Choosing moments to bound the energy of a seven-site cluster with 12 bonds in the attractive Hubbard model

The seven sites have one orbital each, and the 12 bonds are 1–2–3–4–5–6, 1–5, 1–6, 2–5, 2–6, 3–5, 3–7 and 4–6. The Hamiltonian is H = −t Σ hᵢⱼ + U Σ nᵢ↑nᵢ↓, where hᵢⱼ = Σσ (c†ᵢσ cⱼσ + h.c.) hops along a bond. Here t = 1 and U = −2, so energies are in units of t.

E₀ is the lowest energy of this finite lattice model with six electrons. Which of 10 families of constraints raise a lower bound on it most cheaply?

Bounds are rounded outwards (lower ones down, upper ones up). Unless stated otherwise, gaps and percentages come from the printed numbers.

The one-electron levels are −3.811, −1.084, −0.292, 0.502, 1, 1.543 and 2.142, so six free electrons close a shell below a gap of 0.794, at a total of −10.37. With the interaction, the best determinant found gives E₀ ≤ −13.2476, and a Lanczos vector of spin 0 over 1225 determinants gives E₀ ≤ −13.6098. Their difference, 0.3622, serves as the correlation energy.

A ground state makes the matrix ⟨A†B⟩ positive semidefinite for A, B in any list of operators, and has ⟨A†(Σnᵢ − 6)⟩ = 0, so the least ⟨H⟩ under these conditions is a lower bound. The first list has 1, cᵢσ, nᵢ, nᵢ↑nᵢ↓, cᵢ↑cᵢ↓, the spins Sᵢ and their adjoints. Averaging over spin rotations leaves 161 unknown moments, and the bound is −16.3729, which up to rounding is the free value plus U for three pairs. No state has the optimal moments found. They make site 3 empty, single and double with probabilities p₀ = 0.506, p₁ = 0.000 and p₂ = 0.494, for which Cauchy–Schwarz limits √(⟨h₂₃⟩² + ⟨h₃₄⟩² + ⟨h₃₅⟩² + ⟨h₃₇⟩²) to √(8p₁)(√p₀ + √p₂) = 0.00, yet they have √(0.497² + 0.742² + 0.622² + 1.633²) = 1.96.

At site 1 the equations of motion are
  [c₁↑, H] = −c₂↑ − c₅↑ − c₆↑ − 2n₁↓c₁↑,
  [n₁↓c₁↑, H] = −2n₁↓c₁↑ − (n₁↓c₂↑ − S⁻₁c₂↓ + c†₂↓c₁↑c₁↓) − (n₁↓c₅↑ − S⁻₁c₅↓ + c†₅↓c₁↑c₁↓) − (n₁↓c₆↑ − S⁻₁c₆↓ + c†₆↓c₁↑c₁↓).
They suggest some of these 10 candidates, each taken together with adjoints, spin-rotated images and i ↔ j:
- Hubbard operators: nᵢ↓cᵢ↑ on the 7 sites
- bond hops: c†ᵢσ cⱼσ′ on the 12 bonds
- spin-dressed electrons: Sᶻᵢcⱼ↑ + S⁻ᵢcⱼ↓ on the 12 bonds
- pair-dressed holes: c†ⱼ↓cᵢ↑cᵢ↓ on the 12 bonds
- exchange operators: Sᵢ·Sⱼ on the 12 bonds
- assisted hops: Σσ (nᵢ,−σ − ½)c†ᵢσ cⱼσ on the 12 bonds
- distant charge dressings: nᵢcₖ↑ on the 7 pairs i, k two bonds apart
- distant pairs: cᵢσ cₖσ′ on the 7 pairs i, k two bonds apart
- two-site density matrices: ρ ⪰ 0 on the 12 bonds
- three-site density matrices: ρ ⪰ 0 on the 20 connected triples

Each round tries every candidate left. The table gives the share of the remaining gap that it closes, and in brackets the moments that it adds. Of those that close at least 2% and a third of the round's largest share, the best per added moment is kept. A row ends when its family is kept. We stop after six rounds. Figures for sets whose bounds aren't printed use unrounded values.

candidate | round 1 | round 2 | round 3 | round 4 | round 5 | round 6
Hubbard operators | 91% (63)
bond hops | 82% (372) | 5% (348) | 15% (305) | 13% (224) | 34% (156)
spin-dressed electrons | 59% (386) | 32% (428) | 38% (665)
pair-dressed holes | 0% (340) | 20% (436) | 29% (673) | 45% (848)
exchange operators | 0% (165) | 0% (165) | 0% (165) | 0.3% (106) | 1% (106) | 1% (164)
assisted hops | 56% (837) | 0% (794) | 0.4% (751) | 1% (676) | 3% (540) | 14% (796)
distant charge dressings | 0% (164) | 17% (207)
distant pairs | 0% (91) | 0% (77) | 0% (68) | 0% (68) | <0.1% (38) | 0% (17)
two-site density matrices | 42% (36) | 0% (0) | 0.2% (0) | 1% (0) | 6% (0) | 1% (0)
three-site density matrices | 74% (1417) | 25% (1360) | 26% (1308) | 28% (1008) | 36% (734) | 22% (708)

round | added | moments | largest block | seconds for the kept set | E₀ ≥ | gap/correlation energy
1 | Hubbard operators | 224 | 14 | 0.06 | −13.8713 | 72%
2 | distant charge dressings | 431 | 28 | 0.2 | −13.8262 | 60%
3 | spin-dressed electrons | 1096 | 52 | 0.9 | −13.7446 | 37%
4 | pair-dressed holes | 1944 | 76 | 3.4 | −13.6846 | 21%
5 | bond hops | 2100 | 76 | 4.6 | −13.6590 | 14%
6 | three-site density matrices | 2808 | 76 | 12 | −13.6480 | 11%

The pair-dressed holes work together with the Hubbard operators: they raise the bound by under 0.001 in round 1, but by 0.053 in round 2. Once the Hubbard operators are in, the gain from bond hops falls from 2.277 to 0.013. Leaving one family out of the final set multiplies its gap by 3.2 (Hubbard operators), 1.45 (distant charge dressings), 1.70 (spin-dressed electrons), 2.0 (pair-dressed holes), 1.25 (bond hops) and 1.29 (three-site density matrices).

Here are some uncertified moments of the optima found, beside the trial state's. Spin correlations are left out where the energy needn't fix them yet.

moment | round 1 | round 2 | round 6 | trial state
⟨n₁⟩ | 0.838 | 0.828 | 0.815 | 0.800
⟨n₂⟩ | 0.729 | 0.729 | 0.704 | 0.702
⟨n₃⟩ | 0.981 | 0.982 | 0.956 | 0.944
⟨n₄⟩ | 1.257 | 1.283 | 1.401 | 1.448
⟨n₅⟩ | 0.494 | 0.500 | 0.480 | 0.476
⟨n₁↑n₁↓⟩ | 0.275 | 0.260 | 0.234 | 0.220
⟨n₂↑n₂↓⟩ | 0.225 | 0.220 | 0.183 | 0.175
⟨n₃↑n₃↓⟩ | 0.322 | 0.324 | 0.300 | 0.291
⟨n₄↑n₄↓⟩ | 0.504 | 0.515 | 0.553 | 0.571
⟨n₅↑n₅↓⟩ | 0.095 | 0.101 | 0.080 | 0.076
⟨h₁₂⟩ | 1.160 | 1.192 | 1.237 | 1.268
⟨h₁₅⟩ | 0.659 | 0.649 | 0.670 | 0.679
⟨h₁₆⟩ | 0.907 | 0.906 | 0.875 | 0.865
⟨h₂₃⟩ | 0.540 | 0.512 | 0.489 | 0.466
⟨h₂₅⟩ | 0.742 | 0.752 | 0.748 | 0.747
⟨S₁·S₂⟩ | – | – | −0.109 | −0.115
⟨S₁·S₅⟩ | – | – | −0.041 | −0.042
⟨S₁·S₆⟩ | – | – | −0.062 | −0.062
⟨S₂·S₃⟩ | – | – | −0.023 | −0.022

The mean occupations per one-electron orbital, each rounded on its own, are:

level | round 1 | round 2 | round 6 | trial state
−3.811 | 1.990 | 1.987 | 1.979 | 1.978
−1.084 | 1.918 | 1.925 | 1.915 | 1.914
−0.292 | 1.665 | 1.696 | 1.834 | 1.881
0.502 | 0.294 | 0.254 | 0.157 | 0.118
1.000 | 0.071 | 0.055 | 0.038 | 0.029
1.543 | 0.040 | 0.045 | 0.040 | 0.038
2.142 | 0.023 | 0.038 | 0.037 | 0.041

With the multipliers checked in interval arithmetic, the families kept give −13.6480 ≤ E₀ ≤ −13.6098. For other values of U, here is the bracket with the first list and Hubbard operators, and the share of it that one more family closes.

U | −8 | 1 | 2 | 4 | 8 | 16
E₀ ≤ | −27.457 | −9.110 | −8.088 | −6.658 | −5.220 | −4.176
E₀ ≥ | −28.328 | −9.221 | −8.437 | −7.474 | −6.475 | −5.515
bond hops | 4% | 11% | 14% | 20% | 24% | 19%
spin-dressed electrons | 14% | 66% | 64% | 63% | 63% | 63%
pair-dressed holes | 16% | 16% | 7% | 6% | 7% | 6%
exchange operators | 0% | 0% | 0% | 0% | 0% | 0%
assisted hops | 10% | <0.1% | 0% | 4% | 14% | 25%
distant charge dressings | 6% | 16% | 11% | 10% | 9% | 11%
distant pairs | 0% | 0% | 0% | 0% | 0% | 0%
two-site density matrices | 4% | <0.1% | 0.1% | 6% | 16% | 29%
three-site density matrices | 45% | 22% | 25% | 32% | 42% | 54%